Building the Kantorovich potential of five electrons on 9 sites of a triangular lattice

A finite lattice model has five electrons, at most one per site. Along two unit vectors at 60°, the sites are A (4,0), B (3,1), C (4,1), D (0,2), E (1,2), F (2,2), G (3,2), H (1,3), J (2,3):

        A
       B C
  D E F G
     H J

The Coulomb pair energy 120/r is rounded to w = 120, 69, 60, 45, 40, 35, 33 at squared distances r² = 1, 3, 4, 7, 9, 12, 13. The mean occupations are ρ = A 0.95, B 0.85, C 0.85, D 0.35, E 0.35, F 0.45, G 0.5, H 0.35, J 0.35. A plan is a mixture of configurations (lists of occupied sites) with these means, and V is the least mean repulsion of any plan. No quantum state with these occupations has less.

The pair energies are
    B   C  D   E   F   G   H   J
A 120 120 35  45  60  69  40  45
B     120 45  69 120 120  60  69
C         33  45  69 120  45  60
D            120  60  40  69  45
E                120  60 120  69
F                    120 120 120
G                         69 120
H                            120

Given any potential u on the sites, call a configuration's repulsion minus its sum of u its net energy. If c is the lowest of the 126 net energies, averaging gives V ≥ c + Σ u_i ρ_i. Start from the Hartree potential Σ_{j≠i} w_ij ρ_j, rounded: u = A 323, B 415, C 371, D 228, E 332, F 425, G 425, H 324, J 348. The lowest is ABEGJ, with c = 786 − 323 − 415 − 332 − 425 − 348 = −1057, so V ≥ −1057 + 1809.9 = 752.9.

If every lowest configuration has at most k electrons in a set S, but ρ(S) > k, raising u on S by δ gains δ(ρ(S) − k), until a fuller configuration ties. Each step scans many sets for an S with a large gain. It lists the configurations that are lowest, then one that ties with them soonest and its present net energy.
1. S = ABC has ρ = 2.65 but gets 2 from ABEGJ. ABCEJ has 3 there, at 762 − 323 − 415 − 371 − 332 − 348 = −1027, so δ = 30. Now u = (353, 445, 401, 228, 332, 425, 425, 324, 348), c = −1117, V ≥ 772.4.
2. S = ABCFH has ρ = 3.45 but gets at most 3 from ABCEJ, ABEGJ. ACFGH has 4 there, at 832 − 353 − 401 − 425 − 425 − 324 = −1096, so δ = 21. Now u = (374, 466, 422, 228, 332, 446, 425, 345, 348), c = −1180, V ≥ 781.85.
3. S = ABCG has ρ = 3.15 but gets 3 from ABCEJ, ACFGH. ABCGH has 4 there, at 883 − 374 − 466 − 422 − 425 − 345 = −1149, so δ = 31. Now u = (405, 497, 453, 228, 332, 446, 456, 345, 348), c = −1273, V ≥ 786.5.
4. S = BDEFG has ρ = 2.5 but gets 2 from ABCEJ, ABCGH, ACFGH. ABDGH has 3 there, at 667 − 405 − 497 − 228 − 456 − 345 = −1264, so δ = 9. Now u = (405, 506, 453, 237, 341, 455, 465, 345, 348), c = −1291, V ≥ 791.
5. S = BFGJ has ρ = 2.15 but gets 2 from ABCEJ, ABCGH, ABDGH, ACEFG, ACFGH. ABDFG has 3 there, at 789 − 405 − 506 − 237 − 455 − 465 = −1279, so δ = 12. Now u = (405, 518, 453, 237, 341, 467, 477, 345, 360), c = −1315, V ≥ 792.8.
6. S = CD has ρ = 1.2 but gets at most 1 from ABCEJ, ABCGH, ABDFG, ABDGH, ABEGJ, ACEFG, ACFGH. ACDFG has 2 there, at 726 − 405 − 453 − 237 − 467 − 477 = −1313, so δ = 2. Now u = (405, 518, 455, 239, 341, 467, 477, 345, 360), c = −1317, V ≥ 793.2.
7. S = BCD has ρ = 2.05 but gets at most 2 from ABCEJ, ABCGH, ABDFG, ABDGH, ACDFG, ACEFG, ACFGH. BCDGH has 3 there, at 721 − 518 − 455 − 239 − 477 − 345 = −1313, so δ = 4. Now u = (405, 522, 459, 243, 341, 467, 477, 345, 360), c = −1325, V ≥ 793.4.
8. S = BCF has ρ = 2.15 but gets at most 2 from ABCEJ, ABCGH, ABDFG, ABDGH, ACDFG, BCDGH. ABCFH has 3 there, at 874 − 405 − 522 − 459 − 467 − 345 = −1324, so δ = 1. Now u = (405, 523, 460, 243, 341, 468, 477, 345, 360), c = −1327, V ≥ 793.55.

The lowest configurations can now be mixed into ρ, and such a plan attains the bound:
probability | configuration | repulsion | sum of u
0.35 | ABCEJ | 120 + 120 + 45 + 45 + 120 + 69 + 69 + 45 + 60 + 69 = 762 | 2089
0.15 | ABCFH | 120 + 120 + 60 + 40 + 120 + 120 + 60 + 69 + 45 + 120 = 874 | 2201
0.15 | ABCGH | 120 + 120 + 69 + 40 + 120 + 120 + 60 + 120 + 45 + 69 = 883 | 2210
0.15 | ABDFG | 120 + 35 + 60 + 69 + 45 + 120 + 120 + 60 + 40 + 120 = 789 | 2116
0.15 | ACDFG | 120 + 35 + 60 + 69 + 33 + 69 + 120 + 60 + 40 + 120 = 726 | 2053
0.05 | BCDGH | 120 + 45 + 120 + 60 + 33 + 120 + 45 + 40 + 69 + 69 = 721 | 2048
Hence V = 0.35·762 + 0.15·874 + 0.15·883 + 0.15·789 + 0.15·726 + 0.05·721 = 793.55, which is 111.51 below the mean field, Σ_{i<j} w_ij ρ_i ρ_j ≈ 905.06. Relative to that 111.51, the gap was 36% initially, 10% after step 2, 2.3% after step 4, 0.31% after step 6 and 0.13% after step 7.

A state with this density exceeds V by its mean net energy above c. The next configurations are ABDGH (1 above), BCDFG (3 above), ACEFG (4 above), ACFGH (4 above), ABEGJ (7 above) and ABFGH (7 above). So any state with this density, quantum or classical, whose repulsion is at most 793.65 has at least 90% of its probability on the six lowest ones.